Which excitation classes a density-matrix bound needs: uracil (C₄H₄N₂O₂) with C4–O2 at 1.7 Å, (8e, 8o)

The model geometry is planar Cs, with these bond lengths in Å: C1–O1 1.21; C1–C2 1.45; C1–N2 1.40; C2–C3 1.34; C3–N1 1.36; C4–N1 1.38; C4–O2 1.20; C4–N2 1.37; C2–H1 1.08; C3–H2 1.08; N1–H3 1.01; N2–H4 1.01. Angles: N2–C1–C2 113°, O1–C1–C2 126°, C3–C2–C1 120°, C4–N2–C1 128°, O2–C4–N2 124°, H1–C2–C1 118°, H4–N2–C1 116°, H2–C3–C2 122°, H3–N1–C3 121°. From there C4–O2 is set to 1.7 Å, the pieces moving rigidly. H is the Coulomb Hamiltonian of 8 electrons in the 8 natural orbitals of a ¹A′ CASSCF/6-31G solution, with 25 inner orbitals (23 a′, 2 a″) kept full. This finite model is defined by its integrals in double precision, and its lower bounds say nothing about the continuum.

Orbitals (Cs labels; main atomic weights):
1 (a″): π(C–O, C–C); O1 2p 35%, C1 2p 28%, C2 2p 21%
2 (a″): π(C4–O2); O2 2p 75%, C4 2p 16%
3 (a′): σ(C4–O2); O2 2p 49%, C4 2p 32%
4 (a″): mixed π; C2 2p 33%, O1 2p 28%, C3 2p 26%
5 (a″): π*(C2–C3); C3 2p 31%, C2 2p 24%, C4 2p 21%
6 (a′): σ*(C4–O2); O2 2p 50%, C4 2p 25%
7 (a″): π*(C–O, C–N); C4 2p 27%, C1 2p 23%, O1 2p 17%
8 (a″): π*(C–O, C–C, C–N); C1 2p 29%, C2 2p 21%, C3 2p 13%

The determinant Φ with occupations |22220000⟩ lies at −412.1317 hartree. E is H's lowest singlet eigenvalue, in millihartree (mEh) from there, and −E will be called the correlation energy. If operators are sorted by whether each index is filled or empty in Φ, which classes tighten the lower bound?

Energy bounds are rounded outwards (lower ones down, upper ones up). The gaps and percentages that follow come from the printed numbers.

⟨H⟩ is linear in the one- and two-electron density matrices (the moments), so its minimum under conditions that every state obeys is a lower bound, here certified in interval arithmetic. The minimizing moments are called the optimum. With annihilators a, occupations n = a†a and their total N, ⟨B†B⟩ ≥ 0 for any linear combination B of monomials aa (D), a†a† (Q) or a†a (G). For aaa (T1) or a†aa (T2), the three-electron terms cancel in ⟨B†B + BB†⟩ ≥ 0. The moments are spin-invariant, and obey the sum rules ⟨X(N − 8)⟩ = ⟨XS_z⟩ = 0 for X = 1 or a†a.

Full CI (924 ¹A′ functions) gives a state Ψ with the leading weights |22220000⟩ 0.849, |22020200⟩ 0.022, |21120110⟩ 0.014, |21121100⟩ 0.012, |22202000⟩ 0.011, |12211001⟩ 0.010 and occupations 1.942, 1.915, 1.910, 1.909, 0.097, 0.091, 0.086, 0.049. Ψ proves E ≤ −165.762 and is numerically exact, so a lower bound's gap to that is its own slack. DQG gives E ≥ −175.29 in 0.6 s, a gap of 9.528 mEh, or 5.7% of the correlation energy.

Write o for an annihilator on the filled orbitals 1, 2, 3 and 4, and v for one on the empty 5, 6, 7 and 8. The column Φ has ⟨B†B⟩, or ⟨B†B + BB†⟩, in Φ for a monomial B on distinct spin orbitals. Moments are uncertified. Barring one class of monomials from the B of DQG gives:
class | monomials | Φ | E ≥ without it | factor on the gap
oo (D) | C(8,2) = 28 | 1 | −178.04 | ×1.29
ov (D) | 8×8 = 64 | 0 | −176.53 | ×1.13
vv (D) | C(8,2) = 28 | 0 | −178.51 | ×1.34
o†o† (Q) | C(8,2) = 28 | 0 | −178.95 | ×1.38
o†v† (Q) | 8×8 = 64 | 0 | −177.08 | ×1.19
v†v† (Q) | C(8,2) = 28 | 1 | −178.89 | ×1.38
o†o (G) | 8×8 = 64 | 0 | −1276 | ×117
o†v (G) | 8×8 = 64 | 0 | −545 | ×39.8
v†o (G) | 8×8 = 64 | 1 | −521 | ×37.3
v†v (G) | 8×8 = 64 | 0 | −1247 | ×113

Without vv, the optimum violates D, for example on orbitals 3 [σ(C4–O2)], 6 [σ*(C4–O2)] and 7 [π*(C–O, C–N)]. Take B₁ = a₃↓a₃↑, B₂ = a₆↓a₆↑ and B₃ = a₇↓a₇↑.
rounded mean of | Ψ | optimum
B₁†B₁ = n₃↑n₃↓ | 0.937 | 0.935
B₂†B₂ = n₆↑n₆↓ | 0.028 | 0.033
B₃†B₃ = n₇↑n₇↓ | 0.018 | 0.008
B₁†B₂ = a†₃↑a†₃↓a₆↓a₆↑ | −0.154 | −0.181
B₁†B₃ = a†₃↑a†₃↓a₇↓a₇↑ | −0.015 | −0.025
B₂†B₃ = a†₆↑a†₆↓a₇↓a₇↑ | 0.005 | −0.021
For B = B₁ + 3B₂ + 3B₃, the last column gives ⟨B†B⟩ = 0.935 + 9×0.033 + 9×0.008 − 6×0.181 − 6×0.025 − 18×0.021 = −0.310, against 0.427 in Ψ.

Without o†o†, the optimum violates Q, for example on orbitals 3 [σ(C4–O2)] and 6 [σ*(C4–O2)]. Take B₁ = a†₆↑a†₆↓ and B₂ = a†₃↑a†₃↓.
rounded mean of | Ψ | optimum
B₁†B₁ = (1−n₆↑)(1−n₆↓) = 1 − n₆↑ − n₆↓ + n₆↑n₆↓ | 0.937 | 0.937
B₂†B₂ = (1−n₃↑)(1−n₃↓) = 1 − n₃↑ − n₃↓ + n₃↑n₃↓ | 0.027 | 0.030
B₁†B₂ = a₆↓a₆↑a†₃↑a†₃↓ = a†₃↑a†₃↓a₆↓a₆↑ | −0.154 | −0.179
In the last column the cross term's size exceeds the Cauchy–Schwarz limit √(0.937×0.030) = 0.168. For B = B₁ + 5B₂, ⟨B†B⟩ = 0.937 + 25×0.030 − 10×0.179 = −0.103, against 0.072 in Ψ.

Without o†o, the optimum violates G, for example on orbitals 1 [π(C–O, C–C)], 3 [σ(C4–O2)], 4 [mixed π] and 6 [σ*(C4–O2)]. Take B₁ = a†₄↑a₃↓ and B₂ = a†₁↑a₆↓.
rounded mean of | Ψ | optimum
B₁†B₁ = n₃↓(1−n₄↑) = n₃↓ − n₃↓n₄↑ | 0.043 | 0.047
B₂†B₂ = (1−n₁↑)n₆↓ = n₆↓ − n₁↑n₆↓ | 0.002 | 0.004
B₁†B₂ = a†₃↓a₄↑a†₁↑a₆↓ = −a†₁↑a†₃↓a₆↓a₄↑ | 0.000 | 0.416
In the last column the cross term's size exceeds the Cauchy–Schwarz limit √(0.047×0.004) = 0.014. For B = B₁ − B₂, ⟨B†B⟩ = 0.047 + 0.004 − 2×0.416 = −0.781, against 0.045 in Ψ.

Now add one three-index class to DQG. An eigenvalue is the least value of a condition's mean square over B with coefficients of norm 1, here at the DQG optimum (– if above −10⁻⁵).
class | monomials | Φ | eigenvalue | E ≥ | gap closed
ooo (T1) | C(8,3) = 56 | 1 | – | −175.29 | 0%
oov (T1) | C(8,2)×8 = 224 | 0 | −0.0094 | −173.27 | 21%
ovv (T1) | 8×C(8,2) = 224 | 0 | −0.010 | −173.21 | 22%
vvv (T1) | C(8,3) = 56 | 1 | – | −175.29 | 0%
o†oo (T2) | 8×C(8,2) = 224 | 0 | −0.0087 | −175.24 | 0.5%
o†ov (T2) | 8×8×8 = 512 | 0 | −0.011 | −173.18 | 22%
o†vv (T2) | 8×C(8,2) = 224 | 1 | – | −175.29 | 0%
v†oo (T2) | 8×C(8,2) = 224 | 1 | – | −175.29 | 0%
v†ov (T2) | 8×8×8 = 512 | 0 | −0.011 | −173.00 | 24%
v†vv (T2) | 8×C(8,2) = 224 | 0 | −0.0011 | −175.27 | 0.2%

Within v†ov, the DQG optimum violates T2, for example on orbitals 3 [σ(C4–O2)], 5 [π*(C2–C3)] and 6 [σ*(C4–O2)]. Take B₁ = a†₅↓a₆↑a₃↓ and B₂ = a†₅↑a₆↑a₃↑ (braces are anticommutators).
rounded mean of | Ψ | DQG
{B₁†, B₁} = n₃↓(1−n₅↓)n₆↑ + (1−n₃↓)n₅↓(1−n₆↑) = n₅↓ − n₃↓n₅↓ + n₃↓n₆↑ − n₅↓n₆↑ | 0.0149 | 0.0094
{B₂†, B₂} = n₃↑(1−n₅↑)n₆↑ + (1−n₃↑)n₅↑(1−n₆↑) | 0.0043 | 0.0002
{B₁†, B₂} = −[n₆↑ + (1−n₆↑)]a†₃↓a†₅↑a₅↓a₃↑ = −a†₃↓a†₅↑a₅↓a₃↑ | −0.0021 | −0.0047
In the last column the cross term's size exceeds the Cauchy–Schwarz limit √(0.0094×0.0002) = 0.0014. For B = B₁ + 2B₂, ⟨B†B + BB†⟩ = 0.0094 + 4×0.0002 − 4×0.0047 = −0.0086, against 0.0237 in Ψ. Alone, this 2×2 block gains next to nothing.

Two classes in the same B also bring their cross terms. The best six of the 21 pairs within T1 or T2:
pair | their separate shares | E ≥ | gap closed
oov with ovv | 21% and 22% | −171.16 | 43%
o†ov with v†ov | 22% and 24% | −171.31 | 42%
o†oo with v†ov | 0.5% and 24% | −172.03 | 34%
o†ov with v†vv | 22% and 0.2% | −172.08 | 34%
o†vv with v†ov | 0% and 24% | −172.44 | 30%
v†ov with v†vv | 24% and 0.2% | −172.56 | 29%

Across oov and ovv, the DQG optimum violates T1, for example on orbitals 2 [π(C4–O2)], 3 [σ(C4–O2)], 4 [mixed π], 6 [σ*(C4–O2)] and 7 [π*(C–O, C–N)]. Take B₁ = a₆↓a₆↑a₂↑, B₂ = a₇↑a₆↓a₃↑ and B₃ = a₆↑a₄↓a₃↑.
rounded mean of | Ψ | DQG
{B₁†, B₁} = n₂↑n₆↑n₆↓ + (1−n₂↑)(1−n₆↑)(1−n₆↓) = 1 − n₂↑ − n₆↑ − n₆↓ + n₂↑n₆↑ + n₂↑n₆↓ + n₆↑n₆↓ | 0.04500 | 0.05141
{B₂†, B₂} = n₃↑n₆↓n₇↑ + (1−n₃↑)(1−n₆↓)(1−n₇↑) | 0.01985 | 0.02078
{B₃†, B₃} = n₃↑n₄↓n₆↑ + (1−n₃↑)(1−n₄↓)(1−n₆↑) | 0.00328 | 0.00033
{B₁†, B₂} = −[n₆↓ + (1−n₆↓)]a†₂↑a†₆↑a₇↑a₃↑ = −a†₂↑a†₆↑a₇↑a₃↑ | 0.02018 | 0.02408
{B₁†, B₃} = −[n₆↑ + (1−n₆↑)]a†₂↑a†₆↓a₄↓a₃↑ = −a†₂↑a†₆↓a₄↓a₃↑ | 0.00023 | 0.00185
{B₂†, B₃} = [n₃↑ + (1−n₃↑)]a†₆↓a†₇↑a₆↑a₄↓ = a†₆↓a†₇↑a₆↑a₄↓ | −0.00014 | −0.00155
For B = B₁ − 2B₂ − 7B₃, the last column gives ⟨B†B + BB†⟩ = 0.05141 + 4×0.02078 + 49×0.00033 − 4×0.02408 − 14×0.00185 − 28×0.00155 = −0.01492, against 0.19726 in Ψ. Alone, this 3×3 block gains next to nothing.

Across o†ov and v†ov, the DQG optimum violates T2, for example on orbitals 1 [π(C–O, C–C)], 3 [σ(C4–O2)], 5 [π*(C2–C3)] and 6 [σ*(C4–O2)]. Take B₁ = a†₅↑a₆↑a₃↑ and B₂ = a†₁↑a₆↑a₃↑.
rounded mean of | Ψ | DQG
{B₁†, B₁} = n₃↑(1−n₅↑)n₆↑ + (1−n₃↑)n₅↑(1−n₆↑) = n₅↑ − n₃↑n₅↑ + n₃↑n₆↑ − n₅↑n₆↑ | 0.0043 | 0.0002
{B₂†, B₂} = (1−n₁↑)n₃↑n₆↑ + n₁↑(1−n₃↑)(1−n₆↑) | 0.0027 | −0.0001
{B₁†, B₂} = −[n₃↑n₆↑ − (1−n₃↑)(1−n₆↑)]a†₁↑a₅↑ = (1 − n₃↑ − n₆↑)a†₁↑a₅↑ | 0.0000 | −0.0007
The last column's −0.0001 for B₂ is already impossible, and the cross term makes it worse. For B = B₁ + B₂, ⟨B†B + BB†⟩ = 0.0002 − 0.0001 − 2×0.0007 = −0.0013, against 0.0070 in Ψ. Alone, this 2×2 block gains next to nothing.

From the best pair, classes are added according to the eigenvalue that they expose at the last optimum.
added | eigenvalue | spin-adapted operators | E ≥ | gap over −E | DQG gap closed | seconds
oov, ovv | −0.011 | 176 | −171.16 | 3.3% | 43% | 1.3
vvv | −0.0028 | 200 | −170.04 | 2.6% | 55% | 1.6
ooo | −0.00085 | 224 | −169.71 | 2.4% | 59% | 1.4
v†ov | −0.00014 | 416 | −169.71 | 2.4% | 59% | 1.7
o†oo, o†vv | −0.0024 | 592 | −169.42 | 2.2% | 62% | 2.9
o†ov | −0.0034 | 784 | −168.49 | 1.6% | 71% | 4.6
v†oo | −0.0017 | 872 | −167.463 | 1.0% | 82% | 7.9
v†vv | −0.00040 | 960 | −167.089 | 0.80% | 86% | 9.4

With 18% of the operators, oov and ovv bring 50% of what all of T1 and T2 bring.